Bazley's bounds for two electrons on a 4-sphere

Two electrons on the surface of a 4-sphere in ℝ⁵ have H = −½(∇₁² + ∇₂²) + V, with V = 3/r along the chord r, for unit radius. For a radius of 3 bohr the energy is E/9 hartree. E is the lowest level of symmetry ¹D°, whose states are functions of r times (x₁y₂ − x₂y₁)(z₁ − z₂) + (x₁z₂ − x₂z₁)(y₁ − y₂).

Bounds are rounded outwards (lower ones down, upper ones up). Gaps come from the printed numbers.

Write the state as f(r) times the free state with orbital momenta 1 and 2. On f, H = 7 + K + V, and means ⟨…⟩ have the weight r⁷(4 − r²)² on [0, 2]. Here Krᵏ = ¼k(k + 12) rᵏ − k(k + 6) rᵏ⁻², so Kr² = −16 + 7r² and Kr⁴ = −40r² + 16r⁴. ⟨Krᵏ⟩ = 0 and ⟨r⟩ = 640/429 give ⟨r⁻¹⟩ = 160/231, ⟨r²⟩ = 16/7, ⟨r³⟩ = 512/143, ⟨r⁴⟩ = 40/7, ⟨r⁵⟩ = 2048/221, ⟨r⁶⟩ = 320/21, ⟨r⁷⟩ = 8192/323, ⟨r⁸⟩ = 128/3 and ⟨r⁹⟩ = 163840/2261.

K has eigenfunctions f₀ = 1, f₁ = 1 − (7/16)r² and f₂ = 1 − r² + (9/40)r⁴, at 0, 7 and 16, and ⟨f₁²⟩ = ⟨1 − (7/8)r² + (49/256)r⁴⟩ = 1 − 2 + 35/32 = 3/32 and ⟨f₂²⟩ = ⟨1 − 2r² + (29/20)r⁴ − (9/20)r⁶ + (81/1600)r⁸⟩ = 1 − 32/7 + 58/7 − 48/7 + 54/25 = 3/175. If P projects on the first n, Schwarz's inequality gives Bazley's V ≥ P(PV⁻¹P)⁻¹P. K plus this smaller operator is an n × n matrix with all other levels untouched, so its levels are lower bounds. V⁻¹ = r/3 needs
⟨f₀|r|f₀⟩ = ⟨r⟩ = 640/429
⟨f₀|r|f₁⟩ = ⟨r − (7/16)r³⟩ = 640/429 − 224/143 = −32/429
⟨f₁|r|f₁⟩ = ⟨r − (7/8)r³ + (49/256)r⁵⟩ = 640/429 − 448/143 + 392/221 = 88/663
⟨f₀|r|f₂⟩ = ⟨r − r³ + (9/40)r⁵⟩ = 640/429 − 512/143 + 2304/1105 = −128/36465
⟨f₁|r|f₂⟩ = ⟨r − (23/16)r³ + (53/80)r⁵ − (63/640)r⁷⟩ = 640/429 − 736/143 + 6784/1105 − 4032/1615 = −1696/138567
⟨f₂|r|f₂⟩ = ⟨r − 2r³ + (29/20)r⁵ − (9/20)r⁷ + (81/1600)r⁹⟩ = 640/429 − 1024/143 + 14848/1105 − 18432/1615 + 41472/11305 = 6016/255255.
Normalized, V⁻¹ ≈ [[0.4973, −0.08121, −0.008937], [−0.08121, 0.4719, −0.1018], [−0.008937, −0.1018, 0.4583]], which is inverted before rounding.
n = 1 gives the level 3/(640/429) ≈ 2.011 < 7, so E − 7 ≥ 2.010.
For n = 2, inverting and adding K gives [[2.069, 0.356], [0.356, 9.180]], with lowest eigenvalue 5.6245 − √(3.5555² + 0.356²) ≈ 2.051 < 16, so E − 7 ≥ 2.051.
For n = 3, inverting and adding K gives [[2.07596, 0.38435, 0.12583], [0.38435, 9.29670, 0.51752], [0.12583, 0.51752, 18.29946]], with lowest eigenvalue 2.055 < 27, so E − 7 ≥ 2.054.

From above, ⟨1/r − (7/16)r⟩ = 160/231 − 280/429 = 40/1001 and ⟨1/r − (7/8)r + (49/256)r³⟩ = 160/231 − 560/429 + 98/143 = 218/3003 give the Ritz matrix [[2.078, 0.392], [0.392, 9.323]], with lowest eigenvalue 5.7005 − √(3.6225² + 0.392²) ≈ 2.057. Here are the bounds on E − 7, with gaps relative to V's shift of this level, about 2.06.
n | lower | upper | gap
1 | 2.010 | 2.078 | 3.3%
2 | 2.0512 | 2.0569 | 0.28%
4 | 2.05564 | 2.05594 | 0.015%
8 | 2.0558996 | 2.0559085 | 0.00043%
16 | 2.05590793 | 2.05590810 | 8.3×10⁻⁶%
32 | 2.0559080883 | 2.0559080904 | 1.0×10⁻⁷%
Even functions miss the cusp f′(0)/f(0) = 3/7. Altogether 9.0559080883 ≤ E ≤ 9.0559080904.